Handy–Bessis bounds for a planar rotor in the potential −3 sin 2φ + 5 cos 3φ − 2 sin 3φ

A planar rotor has H = n² + V in units of its rotational constant, with V = −3 sin 2φ + 5 cos 3φ − 2 sin 3φ and n = −i d/dφ on functions of period 2π. V has a local minimum of −8.30 at φ ≈ 0.894; a local minimum of −5.00 at φ = π; a local minimum of −3.47 at φ ≈ −1.28; a local maximum of 2.53 at φ ≈ −2.18; a local maximum of 6.46 at φ ≈ −0.239; a local maximum of 7.68 at φ ≈ 2.04. Bound the lowest level, E₀.

Bounds, including derived ones, are rounded outwards (lower ones down, upper ones up). Widths come from the printed numbers.

The lowest state has no node, so cₜ = ∫ψ cos tφ dφ and sₜ = ∫ψ sin tφ dφ are the moments of a positive measure. For a test function h, (H − E)h = R with
  R = −h″ + (−3 sin 2φ + 5 cos 3φ − 2 sin 3φ − E)h.
At E = E₀, ∫Rψ dφ = 0. Taking h = cos tφ and sin tφ gives
  2.5cₜ₊₃ + [t² − E]cₜ + 2.5cₜ₋₃ − sₜ₊₃ − 1.5sₜ₊₂ + 1.5sₜ₋₂ + sₜ₋₃ = 0
  cₜ₊₃ + 1.5cₜ₊₂ − 1.5cₜ₋₂ − cₜ₋₃ + 2.5sₜ₊₃ + [t² − E]sₜ + 2.5sₜ₋₃ = 0
With c₀ = 1, in terms of E, c₁, s₁, c₂, s₂ and c₃,
  s₃ = −0.5E − 1.5s₂ + 2.5c₃
  s₄ = (3E + 19c₁ − 4Ec₁ − 16s₁ + 10Es₁ + 20c₂ + 30s₂ − 30c₃)/29
  c₄ = (−15E − 8c₁ + 20Ec₁ + 22s₁ + 8Es₁ − 42c₂ − 5s₂ + 63c₃)/58
  s₅ = (870 + 189E + 1052c₁ − 252Ec₁ + 1080s₁ − 240Es₁ + 1318c₂ − 232Ec₂ − 2605s₂ + 580Es₂ − 585c₃)/1682
  c₅ = (174 + 90E − 300c₁ − 120Ec₁ + 274s₁ + 126Es₁ − 734c₂ + 290Ec₂ + s₂ + 116Es₂ − 639c₃)/841

Their Toeplitz matrix must be positive. Where that fails, some h has R > 0, which the integral above forbids at E₀. At E = −5.5,
  h = 11.2 − 8 cos φ − 9 sin φ + 4 sin 2φ − cos 3φ
  h″ = 8 cos φ + 9 sin φ − 16 sin 2φ + 9 cos 3φ
  R = 53.1 − 42.5 cos φ − 58 sin φ − 11 cos 2φ + 34.9 sin 2φ + 28 cos 3φ − 10.4 sin 3φ − 23 cos 4φ − 14.5 sin 4φ + 4 cos 5φ + 11.5 sin 5φ − 2.5 cos 6φ + sin 6φ
R is positive, with minimum 0.45 at φ ≈ 0.859. As h > 0 too, the local energy E + R/h exceeds E, and E₀ > −5.5 (Barta).
The table has the best bounds found as more moments are used, each with an exactly checked h. Diagonalization guides the search for E. The interval's width is relative to the first excitation energy, E₁ − E₀ ≈ 2.30.

moments up to | matrix size | E₀ | width | seconds
harmonic 4 | 5 | [−7.9, 6.2] | 6.1 | 0.04
harmonic 6 | 7 | [−4.9, 0.3] | 2.3 | 0.04
harmonic 8 | 9 | [−3.87, −2.6] | 0.55 | 0.06
harmonic 10 | 11 | [−3.49, −3.28] | 0.091 | 0.09
harmonic 12 | 13 | [−3.398, −3.372] | 0.011 | 0.1
harmonic 14 | 15 | [−3.3859, −3.3835] | 0.0010 | 0.2
harmonic 16 | 17 | [−3.38481, −3.38462] | 8.3×10⁻⁵ | 0.2
harmonic 20 | 21 | [−3.38471521, −3.38471466] | 2.4×10⁻⁷ | 0.5

Perturbation theory about the free rotor multiplies its lowest state by 1 + h₁ + h₂ + …, with
  h₁ = (27 sin 2φ − 20 cos 3φ + 8 sin 3φ)/36
  h₂ = (280800 cos φ + 702000 sin φ − 18225 cos 4φ − 11232 cos 5φ − 28080 sin 5φ + 8400 cos 6φ − 8000 sin 6φ)/259200
Its energy term vanishes at order 3. Its partial sums, of the terms as rounded, compare with the best bounds on E₀ as follows.

order | energy term | sum | (sum − nearer bound)/(E₁ − E₀)
0 and 1 | 0 | 0 | 1.5
2 | −197/72 ≈ −2.736 | −2.736 | 0.28
4 | ≈ −3.241 | −5.977 | −1.1
5 | −1225/256 ≈ −4.785 | −10.762 | −3.2
6 | ≈ −4.572 | −15.334 | −5.2

Let E* be the lowest level for V = −3 sin 2φ + 5 cos 3φ − sin 3φ. With test functions h,
  R = −h″ + (−3 sin 2φ + 5 cos 3φ − sin 3φ − E)h
  2.5cₜ₊₃ + [t² − E]cₜ + 2.5cₜ₋₃ − 0.5sₜ₊₃ − 1.5sₜ₊₂ + 1.5sₜ₋₂ + 0.5sₜ₋₃ = 0
  0.5cₜ₊₃ + 1.5cₜ₊₂ − 1.5cₜ₋₂ − 0.5cₜ₋₃ + 2.5sₜ₊₃ + [t² − E]sₜ + 2.5sₜ₋₃ = 0
  s₃ = −E − 3s₂ + 5c₃
  s₄ = (3E + 17c₁ − 2Ec₁ − 13s₁ + 10Es₁ + 10c₂ + 33s₂ − 30c₃)/26
  c₄ = (−15E − 7c₁ + 10Ec₁ + 13s₁ + 2Es₁ − 24c₂ − 35s₂ + 72c₃)/26
At E = −5,
  h = 8.7 − 6 cos φ − 6.5 sin φ + 3 sin 2φ − cos 3φ
  h″ = 6 cos φ + 6.5 sin φ − 12 sin 2φ + 9 cos 3φ
  R = 36.5 − 27.75 cos φ − 39 sin φ − 11.75 cos 2φ + 20.15 sin 2φ + 19.75 cos 3φ + 0.3 sin 3φ − 13.75 cos 4φ − 13.25 sin 4φ + 1.5 cos 5φ + 9 sin 5φ − 2.5 cos 6φ + 0.5 sin 6φ
R is positive, with minimum 0.32 at φ ≈ 0.928. Also h > 0, so E* > −5.
Moments up to harmonic 20 put E* in [−3.14754837, −3.14754793], and E* − E₀ in [0.23716629, 0.23716728].